A nonomino in the magnetic field B = 2

· ■ · ·
■ ■ ■ ■
■ ■ ■ ·
■ · · ·

These unit squares have the origin at the picture's lower left corner. Bound the lowest eigenvalue λ₁ of the continuum (−i∇ − A)², with curl A = B and hard walls.

Bounds, including that on |A|, are rounded outwards (lower ones down, upper ones up). Percentages come from the printed bounds.

The flux is 2×9/2π = 2.86 quanta. Take A = B(0.1x − 0.5y + 0.9, 0.5x − 0.1y − 0.7).

hull corner | A/B | squared
(4, 2) | (0.3, 1.1) | 1.3
(4, 3) | (−0.2, 1) | 1.04
(2, 4) | (−0.9, −0.1) | 0.82
(1, 4) | (−1, −0.6) | 1.36
(0, 3) | (−0.6, −1) | 1.36
(0, 0) | (0.9, −0.7) | 1.3
(1, 0) | (1, −0.2) | 1.04
(3, 1) | (0.7, 0.7) | 0.98

So |A| ≤ 1.17B, and by the triangle inequality no √λₙ moves faster than 1.17 per unit of B. If the bound so carried for level n exceeds Ritz value n − 1, Lehmann–Goerisch restores tight lower bounds below n. Each step thus spends at least one level. At B = 0, where Lehmann–Goerisch starts the chain from Liu's bound on a higher level, 3.1585 ≤ λ₁ ≤ 3.1589. Each row carries one bound to the next field, checks it against the Ritz value below it, and encloses λ₁ there.

at the old B | new B | carried bound | Ritz | λ₁
λ₂₁ ≥ 40.81 | 0.12 | (√40.81 − 0.1404)² ≥ 39.03 | λ₂₀ ≤ 38.37 | 3.159 to 3.161
λ₁₉ ≥ 37.33 | 0.26 | (√37.33 − 0.1638)² ≥ 35.35 | λ₁₈ ≤ 34.67 | 3.165 to 3.166
λ₁₈ ≥ 34.37 | 0.32 | (√34.37 − 0.0702)² ≥ 33.55 | λ₁₇ ≤ 33.27 | 3.168 to 3.170
λ₁₇ ≥ 32.93 | 0.34 | (√32.93 − 0.0234)² ≥ 32.66 | λ₁₆ ≤ 32.21 | 3.169 to 3.171
λ₁₆ ≥ 31.98 | 0.54 | (√31.98 − 0.234)² ≥ 29.38 | λ₁₅ ≤ 28.98 | 3.187 to 3.188
λ₁₅ ≥ 28.76 | 0.6 | (√28.76 − 0.0702)² ≥ 28.01 | λ₁₄ ≤ 27.72 | 3.194 to 3.195
λ₁₄ ≥ 27.50 | 0.76 | (√27.50 − 0.1872)² ≥ 25.57 | λ₁₃ ≤ 25.34 | 3.215 to 3.217
λ₁₃ ≥ 25.13 | 0.82 | (√25.13 − 0.0702)² ≥ 24.43 | λ₁₂ ≤ 24.08 | 3.225 to 3.226
λ₁₂ ≥ 23.94 | 0.96 | (√23.94 − 0.1638)² ≥ 22.36 | λ₁₁ ≤ 22.19 | 3.249 to 3.251
λ₁₁ ≥ 21.99 | 1.04 | (√21.99 − 0.0936)² ≥ 21.12 | λ₁₀ ≤ 20.87 | 3.265 to 3.267
λ₁₀ ≥ 20.82 | 1.26 | (√20.82 − 0.2574)² ≥ 18.53 | λ₉ ≤ 18.30 | 3.315 to 3.316
λ₉ ≥ 18.25 | 1.4 | (√18.25 − 0.1638)² ≥ 16.87 | λ₈ ≤ 16.64 | 3.351 to 3.353
λ₈ ≥ 16.61 | 1.54 | (√16.61 − 0.1638)² ≥ 15.30 | λ₇ ≤ 15.16 | 3.391 to 3.393
λ₇ ≥ 15.08 | 1.66 | (√15.08 − 0.1404)² ≥ 14.00 | λ₆ ≤ 13.77 | 3.429 to 3.430
λ₆ ≥ 13.74 | 1.84 | (√13.74 − 0.2106)² ≥ 12.22 | λ₅ ≤ 12.03 | 3.490 to 3.491
λ₅ ≥ 11.93 | 1.98 | (√11.93 − 0.1638)² ≥ 10.82 | λ₄ ≤ 10.66 | 3.541 to 3.543
λ₄ ≥ 10.60 | 2 | (√10.60 − 0.0234)² ≥ 10.44 | λ₃ ≤ 8.985 | 3.54918 to 3.54973

After 17 steps with 1571 quintic functions (10 s), 3.54918 ≤ λ₁ ≤ 3.54973, a width of 0.14% of the magnetic shift, which is about 3.54973 − 3.1585 = 0.39123. Also 5.979 ≤ λ₂ ≤ 5.981 and 8.974 ≤ λ₃ ≤ 8.985. The Landau bound λ₁ ≥ B reaches 56% of λ₁, and the diamagnetic bound, which is the field-free 3.1585, reaches 89%. Uncertified, the field-free state has the position covariance C ≈ [0.306, 0.018; 0.018, 0.168], so its shift B² det C/tr C ≈ 0.431 in the best linear gauge is 1.10 times the true one.